Frustration among 13 commuting Pauli strings on six qubits

Each site has a spin ½ with Pauli matrices X, Y, Z, and a string is a product of these. Using the relations among its commuting terms, find the lowest eigenvalue E₀ of
  (a) H = −3Y₁Z₂ − 3X₃Y₄ − 5X₅Y₆ + 5X₁Y₂X₃ − 5X₁Y₂Y₄ + 4Z₁X₂Y₄ − 3X₃Y₅Z₆ + 5Y₄Y₅Z₆ − 4Y₄Z₅X₆ − 2X₁Y₂Z₅X₆ − 3Y₁Y₃Z₄X₅ − 3Y₁Y₃Z₄Y₆ − 5X₃Y₄X₅Y₆
  (b) H = −4Z₁X₂ + 3X₃X₄ − 4X₅Y₆ + 4X₁Z₂X₃ − 4X₁Z₂X₄ − 4Y₁Y₂X₄ − 3X₃Y₅X₆ − 5X₃Z₅Z₆ − 3X₄Y₅X₆ − 2X₄Z₅Z₆ + 3Z₁X₂X₅Y₆ − 2Y₁Y₂Z₅Z₆ − 2Z₁Y₃Z₄Y₆
  (c) H = Z₁Z₂ − X₃Z₄ − Y₅Y₆ − Y₁Y₂X₃ + Y₁Y₂Z₄ − X₃X₅Z₆ − X₃Z₅X₆ − Z₄X₅Z₆ − Z₄Z₅X₆ + Z₁Z₂Y₅Y₆ − Z₁Z₃Y₄Y₅ − Z₁Y₃X₄Y₅ − Z₂Y₃X₄Y₆
  (d) H = Z₁X₂ − Z₃Z₄ − X₅X₆ − X₁Z₂Z₃ − Y₁Y₂Z₃ − Y₁Y₂Z₄ + X₁Z₂Z₄ − Z₃Y₅Z₆ − Z₃Z₅Y₆ − Y₁Y₂Z₅Y₆ − Z₁X₃Y₄X₆ − X₂Y₃X₄X₅ − X₂X₃Y₄X₆

(a) Give each string the sign that H favours: g₁ = Y₁Z₂, g₂ = X₃Y₄, g₃ = X₅Y₆, g₄ = −X₁Y₂X₃, g₅ = X₁Y₂Y₄, g₆ = −Z₁X₂Y₄, g₇ = X₃Y₅Z₆, g₈ = −Y₄Y₅Z₆, g₉ = Y₄Z₅X₆, g₁₀ = X₁Y₂Z₅X₆, g₁₁ = Y₁Y₃Z₄X₅, g₁₂ = Y₁Y₃Z₄Y₆, g₁₃ = X₃Y₄X₅Y₆. With the projectors uₖ = (1 − gₖ)/2,
  H = −50 + 6u₁ + 6u₂ + 10u₃ + 10u₄ + 10u₅ + 8u₆ + 6u₇ + 10u₈ + 8u₉ + 4u₁₀ + 6u₁₁ + 6u₁₂ + 10u₁₃.

Where a product is −1, at least one factor is −1. Among the frustrated products are
  g₂g₄g₅ = (−X₁Y₂Y₄)(X₁Y₂Y₄) = −1, so u₂ + u₄ + u₅ ≥ 1
  g₇g₉g₁₃ = (−X₃Y₄X₅Y₆)(X₃Y₄X₅Y₆) = −1, so u₇ + u₉ + u₁₃ ≥ 1
  g₄g₈g₁₀g₁₃ = (X₁Y₂X₃Y₄Y₅Z₆)(X₁Y₂Z₅X₆)(X₃Y₄X₅Y₆) = (−X₃Y₄X₅Y₆)(X₃Y₄X₅Y₆) = −1, so u₄ + u₈ + u₁₀ + u₁₃ ≥ 1
With weights 6, 6 and 4 they add up to 6u₂ + 10u₄ + 6u₅ + 6u₇ + 4u₈ + 6u₉ + 4u₁₀ + 10u₁₃ ≥ 16. No coefficient exceeds H's, so E₀ ≥ −50 + 16 = −34.

The strings g₁, g₂, g₃, g₄, g₇ and g₁₁ are independent, so some state has g₁ = g₂ = g₃ = g₁₁ = 1, g₄ = g₇ = −1. In it
  g₅ = −g₂g₄ = 1
  g₆ = −g₁g₂g₄ = 1
  g₈ = −g₂g₇ = 1
  g₉ = −g₂g₃g₇ = 1
  g₁₀ = g₃g₄g₇ = 1
  g₁₂ = g₃g₁₁ = 1
  g₁₃ = g₂g₃ = 1
It pays for g₄ and g₇, and has energy −50 + 10 + 6 = −34. The bounds meet, so E₀ = −34.

(b) Let g₁ = Z₁X₂, g₂ = −X₃X₄, g₃ = X₅Y₆, g₄ = −X₁Z₂X₃, g₅ = X₁Z₂X₄, g₆ = Y₁Y₂X₄, g₇ = X₃Y₅X₆, g₈ = X₃Z₅Z₆, g₉ = X₄Y₅X₆, g₁₀ = X₄Z₅Z₆, g₁₁ = −Z₁X₂X₅Y₆, g₁₂ = Y₁Y₂Z₅Z₆, g₁₃ = Z₁Y₃Z₄Y₆. Then
  H = −43 + 8u₁ + 6u₂ + 8u₃ + 8u₄ + 8u₅ + 8u₆ + 6u₇ + 10u₈ + 6u₉ + 4u₁₀ + 6u₁₁ + 4u₁₂ + 4u₁₃.

Among the frustrated products are
  g₁g₃g₁₁ = (Z₁X₂X₅Y₆)(−Z₁X₂X₅Y₆) = −1, so u₁ + u₃ + u₁₁ ≥ 1
  g₂g₇g₉ = (−X₄Y₅X₆)(X₄Y₅X₆) = −1, so u₂ + u₇ + u₉ ≥ 1
  g₁g₄g₈g₁₂ = (−Y₁Y₂X₃)(X₃Z₅Z₆)(Y₁Y₂Z₅Z₆) = (−Y₁Y₂Z₅Z₆)(Y₁Y₂Z₅Z₆) = −1, so u₁ + u₄ + u₈ + u₁₂ ≥ 1
  g₄g₅g₈g₁₀ = (−X₃X₄)(X₃Z₅Z₆)(X₄Z₅Z₆) = (−X₄Z₅Z₆)(X₄Z₅Z₆) = −1, so u₄ + u₅ + u₈ + u₁₀ ≥ 1
  g₄g₅g₆g₈g₁₂ = (−X₃X₄)(Y₁Y₂X₄)(X₃Z₅Z₆)(Y₁Y₂Z₅Z₆) = (−Y₁Y₂X₃)(X₃Z₅Z₆)(Y₁Y₂Z₅Z₆) = (−Y₁Y₂Z₅Z₆)(Y₁Y₂Z₅Z₆) = −1, so u₄ + u₅ + u₆ + u₈ + u₁₂ ≥ 1
With weights 6, 6, 2, 4 and 2 they add up to 8u₁ + 6u₂ + 6u₃ + 8u₄ + 6u₅ + 2u₆ + 6u₇ + 8u₈ + 6u₉ + 4u₁₀ + 6u₁₁ + 4u₁₂ ≥ 20, so E₀ ≥ −43 + 20 = −23.

The strings g₁, g₂, g₃, g₄, g₇ and g₁₃ are independent, so some state has g₁ = g₂ = g₃ = g₄ = g₇ = g₁₃ = 1. In it
  g₅ = g₂g₄ = 1
  g₆ = g₁g₂g₄ = 1
  g₈ = g₃g₇ = 1
  g₉ = −g₂g₇ = −1
  g₁₀ = −g₂g₃g₇ = −1
  g₁₁ = −g₁g₃ = −1
  g₁₂ = −g₁g₃g₄g₇ = −1
It pays for g₉, g₁₀, g₁₁ and g₁₂, and has energy −43 + 6 + 4 + 6 + 4 = −23. The bounds meet, so E₀ = −23.

(c) Let g₁ = −Z₁Z₂, g₂ = X₃Z₄, g₃ = Y₅Y₆, g₄ = Y₁Y₂X₃, g₅ = −Y₁Y₂Z₄, g₆ = X₃X₅Z₆, g₇ = X₃Z₅X₆, g₈ = Z₄X₅Z₆, g₉ = Z₄Z₅X₆, g₁₀ = −Z₁Z₂Y₅Y₆, g₁₁ = Z₁Z₃Y₄Y₅, g₁₂ = Z₁Y₃X₄Y₅, g₁₃ = Z₂Y₃X₄Y₆. Then
  H = −13 + 2u₁ + 2u₂ + 2u₃ + 2u₄ + 2u₅ + 2u₆ + 2u₇ + 2u₈ + 2u₉ + 2u₁₀ + 2u₁₁ + 2u₁₂ + 2u₁₃.

Among the frustrated products are
  g₂g₄g₅ = (Y₁Y₂Z₄)(−Y₁Y₂Z₄) = −1, so u₂ + u₄ + u₅ ≥ 1
  g₁₀g₁₂g₁₃ = (−Z₂Y₃X₄Y₆)(Z₂Y₃X₄Y₆) = −1, so u₁₀ + u₁₂ + u₁₃ ≥ 1
With weights 2 and 2 they add up to 2u₂ + 2u₄ + 2u₅ + 2u₁₀ + 2u₁₂ + 2u₁₃ ≥ 4, so E₀ ≥ −13 + 4 = −9.

The strings g₁, g₂, g₃, g₄, g₆ and g₁₁ are independent, so some state has g₁ = g₂ = g₃ = g₄ = g₆ = g₁₁ = 1. In it
  g₅ = −g₂g₄ = −1
  g₇ = g₃g₆ = 1
  g₈ = g₂g₆ = 1
  g₉ = g₂g₃g₆ = 1
  g₁₀ = g₁g₃ = 1
  g₁₂ = −g₂g₁₁ = −1
  g₁₃ = g₁g₂g₃g₁₁ = 1
It pays for g₅ and g₁₂, and has energy −13 + 2 + 2 = −9. The bounds meet, so E₀ = −9.

(d) Let g₁ = −Z₁X₂, g₂ = Z₃Z₄, g₃ = X₅X₆, g₄ = X₁Z₂Z₃, g₅ = Y₁Y₂Z₃, g₆ = Y₁Y₂Z₄, g₇ = −X₁Z₂Z₄, g₈ = Z₃Y₅Z₆, g₉ = Z₃Z₅Y₆, g₁₀ = Y₁Y₂Z₅Y₆, g₁₁ = Z₁X₃Y₄X₆, g₁₂ = X₂Y₃X₄X₅, g₁₃ = X₂X₃Y₄X₆. Then
  H = −13 + 2u₁ + 2u₂ + 2u₃ + 2u₄ + 2u₅ + 2u₆ + 2u₇ + 2u₈ + 2u₉ + 2u₁₀ + 2u₁₁ + 2u₁₂ + 2u₁₃.

Among the frustrated products are
  g₁g₁₁g₁₃ = (−X₂X₃Y₄X₆)(X₂X₃Y₄X₆) = −1, so u₁ + u₁₁ + u₁₃ ≥ 1
  g₂g₄g₇ = (X₁Z₂Z₄)(−X₁Z₂Z₄) = −1, so u₂ + u₄ + u₇ ≥ 1
With weights 2 and 2 they add up to 2u₁ + 2u₂ + 2u₄ + 2u₇ + 2u₁₁ + 2u₁₃ ≥ 4, so E₀ ≥ −13 + 4 = −9.

The strings g₁, g₂, g₃, g₄, g₈ and g₁₁ are independent, so some state has g₁ = g₂ = g₃ = g₈ = 1, g₄ = g₁₁ = −1. In it
  g₅ = −g₁g₄ = 1
  g₆ = −g₁g₂g₄ = 1
  g₇ = −g₂g₄ = 1
  g₉ = g₃g₈ = 1
  g₁₀ = −g₁g₃g₄g₈ = 1
  g₁₂ = −g₁g₂g₃g₁₁ = 1
  g₁₃ = −g₁g₁₁ = 1
It pays for g₄ and g₁₁, and has energy −13 + 2 + 2 = −9. The bounds meet, so E₀ = −9.